# A lower bound that keeps the on-site repulsion, by freezing one spin at a time: the π electrons of the benzenium ion with its C6–H12 and C6–H13 bonds stretched to 2.35 Å

The benzenium ion (C₆H₇⁺, SMILES C1=C[CH+]C=CC1, with its heavy atoms numbered from the left), with its C6–H12 and C6–H13 bonds stretched from 1.10 to 2.35 Å. Bond lengths in Å: C1–C2, C4–C5 1.37; C2–C3, C3–C4 1.40. We keep 4 electrons in 5 atom-centred combinations of RHF/6-31G orbitals, and freeze the other 38. They are 1 = p(C1), 2 = p(C2), 3 = p(C3), 4 = p(C4), 5 = p(C5). Only the Coulomb integrals (pp|qq) are kept, and the mean field of the others is included in h.

H = Σ h_pq E_pq + ½ Σ (pq|rs) (E_pq E_rs − δ_qr E_ps), where E_pq = a†_p↑ a_q↑ + a†_p↓ a_q↓. It is defined by these rounded integrals, in units of 10 millihartree, with h_pq = h_qp and (pq|rs) = (qp|rs) = (rs|pq). Any others are zero.
h11 = −112, h22 = −130, h33 = −132, h44 = −130, h55 = −112, h12 = −16, h14 = −2, h15 = 7, h23 = −14, h24 = 1, h25 = −2, h34 = −14, h45 = −16
(11|11) = 57, (11|22) = 31, (11|33) = 21, (11|44) = 18, (11|55) = 22, (22|22) = 62, (22|33) = 32, (22|44) = 20, (22|55) = 18, (33|33) = 60, (33|44) = 32, (33|55) = 21, (44|44) = 62, (44|55) = 31, (55|55) = 57

Proved bounds are rounded outwards, gaps and percentages come from the printed bounds, and a number after “at most” is rounded up. Means, estimates and other approximate numbers below are rounded one at a time, so a list of them can miss its exact total in the last digit, and one that shows as zero may just be small.

The aim is to bound the lowest energy E of 4 electrons from below, by an argument whose matrices have only one row for each orbital. Write n1 = E_11, T12 = E_12 + E_21 and so on, and |A|² = A†A.

## A trial state

For an upper bound use a Gutzwiller state ψ. Start from the determinant with these molecular orbitals, given as unnormalized combinations of orbitals 1 to 5:
two electrons in each of (16, 20, 11, 0, −5) and (−5, 0, 11, 20, 16)
Expand it in occupations of the original orbitals, and multiply each term by g_p for every doubly occupied p, with g = (0.65, 0.75, 0.7, 0.75, 0.65).
Summing exactly over its 100 determinants gives, for the occupations and the main hops,
⟨n1⟩ ≈ 0.69, ⟨n2⟩ ≈ 0.98, ⟨n3⟩ ≈ 0.66, ⟨n4⟩ ≈ 0.98, ⟨n5⟩ ≈ 0.69, ⟨T12⟩ ≈ 1.50, ⟨T15⟩ ≈ −0.71, ⟨T23⟩ ≈ 1.12, ⟨T34⟩ ≈ 1.12, ⟨T45⟩ ≈ 1.50
The one-electron part of H has the mean −579.136 and the repulsion 164.584, both rounded up, so E ≤ −414.55.

## Dropping the fluctuations

Measure the charges from round values near their means, δn = n − (0.7, 1, 0.6, 1, 0.7), and let W = ½ Σ (pp|qq) δn_p δn_q, summed over all p and q. Then
H − W = −256.15 − 23.6 n1 − 25.5 n2 − 32.6 n3 − 25.5 n4 − 23.6 n5 − 16 T12 − 2 T14 + 7 T15 − 14 T23 + T24 − 2 T25 − 14 T34 − 16 T45
Call the matrix of this one-electron operator F. Its eigenvalues, rounded down and checked exactly, are −52.83, −42.7, −23.9, −14.41 and 3.01. The Coulomb matrix (pp|qq) is positive definite, so dropping W and filling the lowest levels gives Onsager's bound, E ≥ −256.15 − 2·52.83 − 2·42.7 = −447.21.

That is about 32.66 below the upper bound, and ⟨W⟩ in ψ accounts for 28.28 of it, because hopping keeps the charges fluctuating:
⟨δn1²⟩ ≈ 0.35, ⟨δn2²⟩ ≈ 0.38, ⟨δn3²⟩ ≈ 0.37, ⟨δn4²⟩ ≈ 0.38, ⟨δn5²⟩ ≈ 0.35

## How much on-site repulsion can be kept

The next argument can handle on-site terms ½ u_p δn_p², so take as much of them out of W as leaves the rest a sum of squares. Then Σ u_p c_p² can't exceed Σ (pp|qq) c_p c_q for any charges c that add up to zero. The tightest limits from moving one charge between two orbitals, along with the tightest for each orbital, are
u1 + u2 ≤ 57, u2 + u3 ≤ 58, u3 + u4 ≤ 58, u4 + u5 ≤ 57
W is smallest on a pattern of charges near c = (1, −2, 2, −2, 1), which gives the limit u1 + 4 u2 + 4 u3 + 4 u4 + u5 ≤ 318.
Each unit of u_p gains about ½ ⟨δn_p²⟩, and the estimates here use unrounded values. Equal values can go up to about 22.3, for an estimated gain of 20.4. By this estimate, it is better to spend where the fluctuation is largest for its coefficient in these limits. Within the limits from every possible c, we maximize a weighted sum of the √(u_p + ū), where ū is the limit for equal values. We try weighting by the fluctuations, and then by how fast each u_p raises the next argument's bound, and keep the u with the higher bound. Tuning numerically gives
u = (26, 22, 21, 22, 26), with an estimated gain of 21.3.
The δn add up to zero, so eliminate δn5 from W′ = W − ½ Σ u_p δn_p² and complete the square in each of the others in turn. The weights are about 9.0, 4.1, 1.3 and 0.41, all positive, so W′ ≥ 0, and dropping it leaves a Hubbard model.

## Freezing one spin at a time

Let z_p = n_p − 1 and s_pσ = 2 a†_pσ a_pσ − 1, which is ±1. Then ½ u_p z_p² = Δ_p (1 + s_p↑ s_p↓), with Δ = u/4. Following Langer and Mattis, give half of this interaction to each spin. The up electrons then move in a potential ±Δ_p that the down electrons set:
K↑ = Σ M_pq (a†_p↑ a_q↑ − ½ δ_pq), with M_pq = f_pq + δ_pq Δ_p s_p↓,
and likewise for K↓. Off the diagonal, f = F. On it, f_pp = F_pp − u_p z̄_p − μ − v_p, where z̄ = z − δn is roughly the mean of z, and μ is a chemical potential, which is tuned, and usually puts zero between the filled and empty eigenvalues of f, or near a half-filled one. The terms v_p z_p are held back to cancel ones that the squares will produce, so v is adjusted to match those, both before and after the squares are rounded. Take
Δ = (6.5, 5.5, 5.25, 5.5, 6.5)
z̄ = (−0.3, 0, −0.4, 0, −0.3)
μ = −31
v = (2.7, 0, 1.2, 0, 2.5)
Then f has the diagonal (12.5, 5.5, 5.6, 5.5, 12.7). The constant gains tr F + Σ Δ + ½ Σ u z̄² + μ Σ z, and becomes −256.15 − 130.8 + 29.25 + 4.02 + 31 = −322.68. So
H ≥ K↑ + K↓ − 322.68 + 2.7 z1 + 1.2 z3 + 2.5 z5

For two vectors χ and φ, let C = Σ χ_p a_p↑ and B = Σ (Mφ)_p a_p↑. The s_p↓ commute with every a_q↑, so B†B + BB† is just |Mφ|², and the terms with six fermion operators cancel between these two squares:
|wC + B|² + |wC† − B†|² = w² |χ|² + |Mφ|² + w ([C†, B] + [B†, C])
If the χ and φ run over dual bases, the commutators add up to 4K↑. Since s² = 1, |Mφ|² = φ·Qφ + 2 Σ Δ_p φ_p (fφ)_p s_p↓, where Q = f² + Δ². So, dividing by 4w and adding the two spins,
K↑ + K↓ ≥ −Σ (w |χ|² + φ·Qφ/w)/2 − Σ r_p z_p, with r_p = Δ_p Σ φ_p (fφ)_p/w,
where the unlabelled sums run over the basis, and each member has its own w > 0. Call the first sum the cost. The lower triangle of Q, rounded, is
1: 508
2: −304, 518
3: 252, −169, 451
4: −164, 271, −169, 518
5: 240, −164, 252, −307, 513

## Choosing the basis

The simplest choice makes χ = φ each orbital in turn, with w = √Q_pp. The cost is then about 22.5 + 22.7 + 21.2 + 22.7 + 22.6 = 111.7, which would give about −434.4 if the terms in z still cancelled. That wastes the off-diagonal part of Q. Replacing the basis vector φ⁽ᵏ⁾ by φ⁽ᵏ⁾ − x φ⁽ʲ⁾, and χ⁽ʲ⁾ by χ⁽ʲ⁾ + x χ⁽ᵏ⁾, keeps the bases dual. To second order it is best at x = Q_jk/(w_j (w_j + w_k)), where it gains Q_jk²/(2 w_j w_k (w_j + w_k)). These are the pairs with a Q_jk that is not rounded to zero, or the twelve largest if there are more, worked out from the unrounded Q.

| j, k | x | estimated gain |
| --- | --- | --- |
| 1, 2 | −0.30 | 1.99 |
| 1, 3 | 0.26 | 1.52 |
| 1, 4 | −0.16 | 0.58 |
| 1, 5 | 0.24 | 1.25 |
| 2, 3 | −0.17 | 0.68 |
| 2, 4 | 0.26 | 1.56 |
| 2, 5 | −0.16 | 0.58 |
| 3, 4 | −0.18 | 0.68 |
| 3, 5 | 0.27 | 1.51 |
| 4, 5 | −0.30 | 2.02 |

No basis can bring the cost below the trace of √Q, which is about 101.8. That is reached when Σ w χχᵀ = √Q, so take the χ from completing squares in √Q, which to first order gives the x above. We choose the basis before the last adjustment of v, and so with a Q slightly different from the one shown. The dual vectors φ form a triangular matrix. Round it to one decimal, move entries below its diagonal by 0.1 where that lowers the cost, and drop those that gain almost nothing. The χ are then the exact duals of the φ, and are shown rounded. Each w is near √(φ·Qφ/|χ|²), and each cost (w |χ|² + φ·Qφ/w)/2 is rounded up.

| φ | χ | φ·Qφ | w | cost |
| --- | --- | --- | --- | --- |
| (1, 0, 0, 0, 0) | (1, −0.3, 0.23, −0.11, 0.25) | 507.5 | 20 | 24.87 |
| (0.3, 1, 0, 0, 0) | (0, 1, −0.1, 0.31, −0.01) | 380.8 | 19 | 20.53 |
| (−0.2, 0.1, 1, 0, 0) | (0, 0, 1, −0.1, 0.23) | 354 | 18 | 19.4 |
| (0, −0.3, 0.1, 1, 0) | (0, 0, 0, 1, −0.3) | 382.3 | 19 | 20.42 |
| (−0.2, −0.1, −0.2, 0.3, 1) | (0, 0, 0, 0, 1) | 279.2 | 17 | 16.72 |

They give r ≈ (2.681, −0.054, 1.212, 0.008, 2.562). Since |z_p| ≤ 1, what is left of Σ (v_p − r_p) z_p is at least −0.16. Hence
E ≥ −322.68 − 24.87 − 20.53 − 19.4 − 20.42 − 16.72 − 0.16 = −424.78
which closes 69% of the gap between Onsager's bound and the upper bound.

## Where the slack is

The lower bound is at most 10.23 below the upper bound. Evaluating each nonnegative part in ψ shows where that slack lies.

| part | slack |
| --- | --- |
| W′, the repulsion that was dropped | 7.00 |
| the squares of the first row | 0.66 |
| the squares of the second row | 0.32 |
| the squares of the third row | 0.93 |
| the squares of the fourth row | 0.39 |
| the squares of the fifth row | 0.73 |
| rounding, and the leftover terms in z | 0.20 |

## Result

So −424.78 ≤ E ≤ −414.55 is proved for this Hamiltonian. The window is 10.23 wide (about 102 millihartree). Diagonalizing in floating point gives E ≈ −415.27, which isn't part of the proof.

# The same method for 4 electrons in 5 orbitals of [CH₂=CHCH₂···H···H]⁺ with H1 1.21 Å from C2 and 1.17 Å from H10

The reacting complex [CH₂=CHCH₂···H···H]⁺, with H1 1.21 Å from C2 and 1.17 Å from H10, in a straight line. Bond lengths in Å: C3–C4 1.32. We keep 4 electrons in 5 atom-centred combinations of RHF/6-31G orbitals, and freeze the other 20. They are 1 = s(H1), 2 = sp(C2), 3 = s(H10), 4 = p(C3), 5 = p(C4). Only the Coulomb integrals (pp|qq) are kept, and the mean field of the others is included in h.

H = Σ h_pq E_pq + ½ Σ (pq|rs) (E_pq E_rs − δ_qr E_ps), where E_pq = a†_p↑ a_q↑ + a†_p↓ a_q↓. It is defined by these rounded integrals, in units of 10 millihartree, with h_pq = h_qp and (pq|rs) = (qp|rs) = (rs|pq). Any others are zero.
h11 = −155, h22 = −150, h33 = −135, h44 = −137, h55 = −115, h12 = −36, h13 = −23, h14 = 1, h15 = 1, h23 = 5, h24 = −10, h45 = −15
(11|11) = 86, (11|22) = 46, (11|33) = 41, (11|44) = 23, (11|55) = 16, (22|22) = 74, (22|33) = 24, (22|44) = 31, (22|55) = 20, (33|33) = 73, (33|44) = 16, (33|55) = 12, (44|44) = 63, (44|55) = 33, (55|55) = 62

The aim is to bound the lowest energy E of 4 electrons from below, by an argument whose matrices have only one row for each orbital.

## A trial state

For an upper bound use a Gutzwiller state ψ. Start from the determinant with these molecular orbitals, given as unnormalized combinations of orbitals 1 to 5:
two electrons in each of (20, 17, 18, 1, −1) and (0, 7, −7, 19, 20)
Expand it in occupations of the original orbitals, and multiply each term by g_p for every doubly occupied p, with g = (0.95, 0.7, 0.45, 0.8, 0.5).
Summing exactly over its 100 determinants gives, for the occupations and the main hops,
⟨n1⟩ ≈ 0.91, ⟨n2⟩ ≈ 0.67, ⟨n3⟩ ≈ 0.64, ⟨n4⟩ ≈ 0.96, ⟨n5⟩ ≈ 0.81, ⟨T12⟩ ≈ 1.39, ⟨T13⟩ ≈ 1.32, ⟨T23⟩ ≈ 0.79, ⟨T24⟩ ≈ 0.71, ⟨T45⟩ ≈ 1.61
The one-electron part of H has the mean −661.928 and the repulsion 174.845, both rounded up, so E ≤ −487.08.

## Dropping the fluctuations

Measure the charges from round values near their means, δn = n − (0.9, 0.7, 0.6, 1, 0.8), and let W = ½ Σ (pp|qq) δn_p δn_q, summed over all p and q. Then
H − W = −285.52 − 28 n1 − 32.4 n2 − 48.4 n3 − 27.1 n4 − 27.8 n5 − 36 T12 − 23 T13 + T14 + T15 + 5 T23 − 10 T24 − 15 T45
Its eigenvalues, rounded down and checked exactly, are −74.08, −50.37, −40.78, −12.48 and 13.98. The Coulomb matrix (pp|qq) is positive definite, so dropping W and filling the lowest levels gives Onsager's bound, E ≥ −285.52 − 2·74.08 − 2·50.37 = −534.42.

That is about 47.34 below the upper bound, and ⟨W⟩ in ψ accounts for 33.30 of it, because hopping keeps the charges fluctuating:
⟨δn1²⟩ ≈ 0.43, ⟨δn2²⟩ ≈ 0.37, ⟨δn3²⟩ ≈ 0.31, ⟨δn4²⟩ ≈ 0.35, ⟨δn5²⟩ ≈ 0.31

## How much on-site repulsion can be kept

The next argument can handle on-site terms ½ u_p δn_p², so take as much of them out of W as leaves the rest a sum of squares. Then Σ u_p c_p² can't exceed Σ (pp|qq) c_p c_q for any charges c that add up to zero. The tightest limits from moving one charge between two orbitals, along with the tightest for each orbital, are
u1 + u2 ≤ 68, u1 + u3 ≤ 77, u2 + u4 ≤ 75, u4 + u5 ≤ 59
W is smallest on a pattern of charges near c = (2, −3, −1, 4, −2), which gives the limit 4 u1 + 9 u2 + u3 + 16 u4 + 4 u5 ≤ 895.
Equal values can go up to about 26.1, for an estimated gain of 23.1. Tuning numerically gives
u = (26, 27, 38, 20, 37), with an estimated gain of 25.6.
With these values, the rest of W is smallest on a pattern of charges near c = (2, −2, −1, 3, −2), which gives the limit 4 u1 + 4 u2 + u3 + 9 u4 + 4 u5 ≤ 584.
The δn add up to zero, so eliminate δn5 from W′ = W − ½ Σ u_p δn_p² and complete the square in each of the others in turn. The weights are about 27, 4.4, 0.69 and 0.24, all positive, so W′ ≥ 0, and dropping it leaves a Hubbard model.

## Freezing one spin at a time

Take
Δ = (6.5, 6.75, 9.5, 5, 9.25)
z̄ = (−0.1, −0.3, −0.4, 0, −0.2)
μ = −42
v = (0.1, 0.6, 2.6, 1.8, 4.8)
Then f has the diagonal (16.5, 17.1, 6.2, 13.1, 16.8). The constant gains tr F + Σ Δ + ½ Σ u z̄² + μ Σ z, and becomes −285.52 − 163.7 + 37 + 5.125 + 42 = −365.095. So
H ≥ K↑ + K↓ − 365.095 + 0.1 z1 + 0.6 z2 + 2.6 z3 + 1.8 z4 + 4.8 z5

The lower triangle of Q, rounded, is
1: 2142
2: −1335, 1759
3: −702, 945, 683
4: 375, −338, −73, 523
5: 18, 114, −23, −448, 594

## Choosing the basis

The simplest choice makes χ = φ each orbital in turn, with w = √Q_pp. The cost is then about 46.3 + 41.9 + 26.1 + 22.9 + 24.4 = 161.6, which would give about −526.7 if the terms in z still cancelled. That wastes the off-diagonal part of Q. These are the pairs with a Q_jk that is not rounded to zero, or the twelve largest if there are more, worked out from the unrounded Q.

| j, k | x | estimated gain |
| --- | --- | --- |
| 1, 2 | −0.33 | 5.20 |
| 1, 3 | −0.21 | 2.82 |
| 1, 4 | 0.12 | 0.96 |
| 1, 5 | 0.01 | 0.00 |
| 2, 3 | 0.33 | 5.98 |
| 2, 4 | −0.12 | 0.92 |
| 2, 5 | 0.04 | 0.10 |
| 3, 4 | −0.06 | 0.09 |
| 3, 5 | −0.02 | 0.01 |
| 4, 5 | −0.41 | 3.81 |

No basis can bring the cost below the trace of √Q, which is about 138.7. That is reached when Σ w χχᵀ = √Q, so take the χ from completing squares in √Q, which to first order gives the x above.

| φ | χ | φ·Qφ | w | cost |
| --- | --- | --- | --- | --- |
| (1, 0, 0, 0, 0) | (1, −0.4, −0.16, 0.148, 0.011) | 2141.5 | 42 | 50.86 |
| (0.4, 1, 0, 0, 0) | (0, 1, 0.4, −0.12, 0.07) | 1034 | 30 | 34.93 |
| (0, −0.4, 1, 0, 0) | (0, 0, 1, 0.2, −0.12) | 208.5 | 14 | 14.83 |
| (−0.1, 0.2, −0.2, 1, 0) | (0, 0, 0, 1, −0.6) | 410.5 | 17 | 23.64 |
| (−0.1, 0, 0, 0.6, 1) | (0, 0, 0, 0, 1) | 217.7 | 15 | 14.76 |

They give r ≈ (0.132, 0.646, 2.620, 1.787, 4.748). Since |z_p| ≤ 1, what is left of Σ (v_p − r_p) z_p is at least −0.17. Hence
E ≥ −365.095 − 50.86 − 34.93 − 14.83 − 23.64 − 14.76 − 0.17 = −504.285
which closes 64% of the gap between Onsager's bound and the upper bound.

## Where the slack is

The lower bound is at most 17.21 below the upper bound.

| part | slack |
| --- | --- |
| W′, the repulsion that was dropped | 7.70 |
| the squares of the first row | 0.96 |
| the squares of the second row | 1.49 |
| the squares of the third row | 3.31 |
| the squares of the fourth row | 1.12 |
| the squares of the fifth row | 2.42 |
| rounding, and the leftover terms in z | 0.20 |
| rounding of the total and of the rows above | 0.01 |

## Result

So, rounding outwards, −504.29 ≤ E ≤ −487.08 is proved for this Hamiltonian. The window is 17.21 wide (about 172 millihartree). Diagonalizing in floating point gives E ≈ −487.94, which isn't part of the proof.